Three different atoms in a one-dimensional trap

Atoms A, B and C of masses 6, 4 and 3 move on a continuous line, each in a harmonic trap with ħ = ω = 1. Pairs repel by gδ(x − x′), with g(AB) = 5, g(AC) = 1 and g(BC) = 2. E is the third level of even parity of the internal motion, without the centre of mass's ½.

Bounds are rounded outwards (lower ones down, upper ones up). Gaps come from the printed numbers.

In mass-scaled coordinates this is a plane oscillator, where a pair of reduced mass μ makes a δ line of strength γ = g√μ: 5√(12/5) = 7.7460 for AB, 1√2 = 1.4142 for AC and 2√(12/7) = 2.6186 for BC. Each ordering fills a wedge of angle φ, with cos²φ = (12/5) × 2/6² = 2/15 (68.583°) for BAC, cos²φ = (12/5) × (12/7)/4² = 9/35 (59.530°) for ABC and cos²φ = 2 × (12/7)/3² = 8/21 (51.887°) for ACB. Free levels are 1, 3, 3, 3, 5, 5, 5, 5, …, and hard cores on all three pairs give 1 + 180°/51.887° in ACB, so 3 ≤ E ≤ 4.470.

In the free states with (2, 0), (1, 1) and (0, 2) quanta along and across AB, √π V = 7.7460 × [[1, 0, 0], [0, 0, 0], [0, 0, 1/2]] + 1.4142 × [[59/150, −0.1442, 13/75], [−0.1442, 26/75, 0.3846], [13/75, 0.3846, 19/25]] + 2.6186 × [[0.3420, 0.0706, 0.2865], [0.0706, 0.5731, −0.3797], [0.2865, −0.3797, 0.5849]] ≈ [[9.198, −0.019, 0.995], [−0.019, 1.991, −0.450], [0.995, −0.450, 6.479]], with eigenvalues 1.945, 6.196 and 9.527, so first order estimates 3 + 6.196/√π = 6.496, beyond even the hard-core value.

Weinstein weakens each line by letting it act on only n Hermite modes. With G their free resolvent, each negative eigenvalue of 1/γ + G(ε) is a level lifted above ε. Take ε = 3.37 and the mode exp(−x²/2), which leaves 2.87 for the motion across. On one line G = Γ(−1.185)/2Γ(−0.685) = −0.6309. Between lines √π G = Σⱼ C(2j, j) 4⁻ʲ cos²ʲφ/(2j + 1 − ε):
AB and AC: −1/2.37 − (1/15)/0.37 + (1/150)/1.63 + (1/1350)/3.63 + 8.64×10⁻⁵/5.63 + …, so the whole series gives G = −0.3373
AB and BC: −1/2.37 − (9/70)/0.37 + (243/9800)/1.63 + 0.00531/3.63 + 0.00120/5.63 + …, so G = −0.4246
AC and BC: −1/2.37 − (4/21)/0.37 + (8/147)/1.63 + (160/9261)/3.63 + (160/27783)/5.63 + …, so G = −0.5062.
On AB, AC and BC, 1/γ + G = [[0.1291 − 0.6309, −0.3373, −0.4246], [−0.3373, 0.7071 − 0.6309, −0.5062], [−0.4246, −0.5062, 0.3819 − 0.6309]], with eigenvalues −1.10, −0.016 and 0.446. Of four free levels under 3.37, two can stay, so E ≥ 3.37. At 3.42, [[−0.401, −0.320, −0.396], [−0.320, 0.177, −0.466], [−0.396, −0.466, −0.148]] lifts one of four, too few.

Rayleigh–Ritz with polynomials in each wedge's polar coordinates gives upper bounds. Gaps are relative to the shift from 3, about 0.959.
n | trial functions | lower | upper | gap | time
1 | hard cores | 3.37 | 4.47 | 115% | 70 ms
2 | 19 | 3.957 | 4.054 | 10% | 0.12 s
4 | 61 | 3.958656 | 3.958707 | 0.0053% | 0.14 s
8 | 127 | 3.9586811 | 3.9586881 | 0.00073% | 0.20 s
16 | 271 | 3.9586858 | 3.9586881 | 0.00024% | 0.35 s
32 | 433 | 3.95868729 | 3.95868801 | 7.5×10⁻⁵% | 0.78 s
So 3.95868729 ≤ E ≤ 3.95868801. Eight modes give 3.611 without AB (whose trial ⟨V⟩ is 0.100), 3.847 without AC (whose trial ⟨V⟩ is 0.093) and 3.944 without BC (whose trial ⟨V⟩ is 0.016).

The same methods enclose the other low levels of this symmetry.
level | free | bounds (lower at n = 8) | all cores hard
lowest | 1 | [2.8728, 2.8742] | 1 + 180°/68.583° ≈ 3.625 in BAC
second | 3 | [3.568848, 3.568904] | 1 + 180°/59.530° ≈ 4.024 in ABC
fourth | 3 | [4.7546, 4.7590] | 3 + 180°/68.583° ≈ 5.625 in BAC
fifth | 5 | [5.50579, 5.50594] | 3 + 180°/59.530° ≈ 6.024 in ABC
sixth | 5 | [5.640781, 5.640786] | 1 + 360°/68.583° ≈ 6.249 in BAC

Scaling all couplings:
g(AB), g(AC), g(BC) | lower at n = 16 | upper
0.5, 0.1, 0.2 | 3.3026579 | 3.3026642
2.5, 0.5, 1 | 3.7922666 | 3.7922671
10, 2, 4 | 4.0940735 | 4.0940794
50, 10, 20 | 4.3530012 | 4.3530019